Lowest energy at 4 flux quanta per cell in a hexagonal lattice with plane group p3

A spinless charge in the infinite plane has H = (−i∇ − A)² + V, with

V = −0.05 C₁ + 0.05 C₂ + 0.05 C₃
C₁ = cos x + cos y + cos(x − y)
C₂ = sin x − sin y − sin(x − y)
C₃ = cos(3x − y) + cos(2x − 3y) + cos(x + 2y)

The coordinates are the phases bᵢ·r of the cell's reciprocal basis, so ∇² = ∂x² + ∂x∂y + ∂y², with energies in units of ħ²b₁²/2m. Reciprocal vectors G = (h, j) have integer entries, and |G|² = h² + hj + j². Lengths are in units of 1/b₁. The field B = curl A is uniform, and B times the cell's area is 2π × 4. Bound the bottom E₀ of the spectrum.

Bounds are rounded outwards (lower ones down, upper ones up) unless marked ≈, and the factors exp(−X/2) and √(1 − exp(−X)) below are rounded up. Percentages come from the printed numbers.

The cell's area is 4π²/√0.75, so B ≈ 0.551328895, and without V the Landau levels are (2n + 1)B. Term by term V ≥ −(0.05×3 + 0.05×3 + 0.05×3) = −0.45, and subdividing the cell proves V ≥ v = −0.166. Hence E₀ ≥ B + v ≥ 0.3853. By the diamagnetic inequality, E₀ is also at least its value with no field, which plane waves put above −0.0077. To mix the two, let K = (−i∇ − A)² ≥ B and write H = 0.9K + (0.1K + V). The bracket is at least the bottom of −0.1∇² + V, which plane waves put above −0.0502. So E₀ ≥ 0.9B − 0.0502 ≥ 0.4459, better than either.

Let P project on the lowest Landau level. It turns a wave exp(iG·r) into exp(−X/2) times a unitary, with X = |G|²/2B. These are the waves of V and V²:

wave | G² | sum of coefficients' sizes ≤ | X | exp(−X/2) ≤
C₁ | 1 | 3 | 0.907 | 0.636
C₂ | 1 | 3 | 0.907 | 0.636
C₃ | 7 | 3 | 6.35 | 0.042
C₄ = cos(2x − y) + cos(x − 2y) + cos(x + y) | 3 | 3 | 2.72 | 0.257
C₅ = sin(2x − y) − sin(x − 2y) − sin(x + y) | 3 | 3 | 2.72 | 0.257
C₆ = cos 2x + cos 2y + cos(2x − 2y) | 4 | 3 | 3.628 | 0.164
C₈ = cos(3x − 2y) + cos(2x + y) + cos(x − 3y) | 7 | 3 | 6.35 | 0.042
C₉ = sin(3x − 2y) − sin(2x + y) − sin(x − 3y) | 7 | 3 | 6.35 | 0.042
C₁₀ = cos 3x + cos 3y + cos(3x − 3y) | 9 | 3 | 8.16 | 0.017
C₁₁ = sin 3x − sin 3y − sin(3x − 3y) | 9 | 3 | 8.16 | 0.017
C₁₂ = cos(4x − 2y) + cos(2x − 4y) + cos(2x + 2y) | 12 | 3 | 10.9 | 0.005
C₁₃ = sin(4x − 2y) − sin(2x − 4y) − sin(2x + 2y) | 12 | 3 | 10.9 | 0.005
C₁₄ = cos(4x − y) + cos(3x − 4y) + cos(x + 3y) | 13 | 3 | 11.8 | 0.003
C₁₅ = sin(4x − y) − sin(3x − 4y) − sin(x + 3y) | 13 | 3 | 11.8 | 0.003
C₁₆ = cos(5x − 4y) + cos(4x + y) + cos(x − 5y) | 21 | 3 | 19.0 | 0.001
C₁₇ = cos(6x − 2y) + cos(4x − 6y) + cos(2x + 4y) | 28 | 3 | 25.4 | 0.001

So ‖PVP‖ ≤ 0.15×0.636 + 0.15×0.636 + 0.15×0.042 = 0.1971. Each wave leaks out of the level with amplitude √(1 − exp(−X)), so the squared coupling to higher levels is at most (0.15×0.773 + 0.15×0.773 + 0.15×1)² ≤ 0.1459. It's also at most ‖PV²P‖, and
V² = 0.01125 + 0.005 C₂ + 0.0025 C₃ + 0.0025 C₄ − 0.0025 C₅ − 0.0025 C₆ − 0.0025 C₈ + 0.0025 C₉ − 0.0025 C₁₀ − 0.0025 C₁₁ − 0.0025 C₁₂ − 0.0025 C₁₃ − 0.0025 C₁₄ + 0.0025 C₁₅ + 0.0025 C₁₆ + 0.00125 C₁₇
makes that at most 0.01125 + 0.015×0.636 + 0.0075×0.042 + 0.0075×0.257 + 0.0075×0.257 + 0.0075×0.164 + 0.0075×0.042 + 0.0075×0.042 + 0.0075×0.017 + 0.0075×0.017 + 0.0075×0.005 + 0.0075×0.005 + 0.0075×0.003 + 0.0075×0.003 + 0.0075×0.001 + 0.00375×0.001 ≤ 0.0273. The two blocks of H are at least B − 0.1971 ≥ 0.35422 and 3B + v ≥ 1.48798. The 2×2 matrix with that diagonal and squared coupling 0.0273 gives E₀ ≥ 0.3306, which is no improvement. From above, the level's Gaussian state damps each wave by exp(−X). Centred at (0, 0)π, where C₁ ≈ 3.00, C₂ ≈ 0 and C₃ ≈ 3.00, it gives E₀ ≤ 0.4911.

The unitaries for (1, 0) and (0, 1) commute up to exp(±2πi × 1/4), so they reduce to 4×4 clock and shift matrices, times phases exp(iθ₁) and exp(iθ₂). Now let P keep N levels. At each θ, Ritz's method gives an upper bound. Any E < (2N + 1)B + v is a lower one if no eigenvalue falls below it on subtracting [PV²P − (PVP)²]/[(2N + 1)B + v − E] (Schur). The best state's energy is stationary in θ, so a grid of half-spacing δ misses it by at most ½Σ|V(G)|(|h| + |j|)²δ² ≈ 1.46δ², an allowance that the lower bounds include.

N | (2N + 1)B + v | E₀ ≥ | E₀ ≤ | width/(B − E₀) | allowance for θ | time
1 | 1.49 | 0.4785 | 0.4846 | 8.8% | 3.4×10⁻⁵ | 2.0 s
2 | 2.59 | 0.4810 | 0.4832 | 3.2% | 3.4×10⁻⁵ | 1.8 s
4 | 4.80 | 0.48200 | 0.48282 | 1.2% | 3.8×10⁻⁶ | 3.3 s
8 | 9.21 | 0.48228 | 0.48244 | 0.23% | 3.8×10⁻⁶ | 6.1 s
20 | 22.44 | 0.4823065 | 0.4823104 | 0.0057% | 3.8×10⁻⁶ | 33 s

So 0.4823065 ≤ E₀ ≤ 0.4823104, and the lattice lowers the energy by between 0.0690184 and 0.0690224. The lowest level's upper bound alone finds 97% of the proved 0.0690184. At other fields:

flux quanta | B | E₀ | B − E₀
0 | 0 | [−0.0077, −0.0076] | [0.0076, 0.0077]
2 | 0.27566 | [0.2251, 0.2253] | [0.0503, 0.0506]
4 | 0.551328895 | [0.4823065, 0.4823104] | [0.0690184, 0.0690224]
8 | 1.10266 | [1.0107, 1.0109] | [0.0917, 0.0920]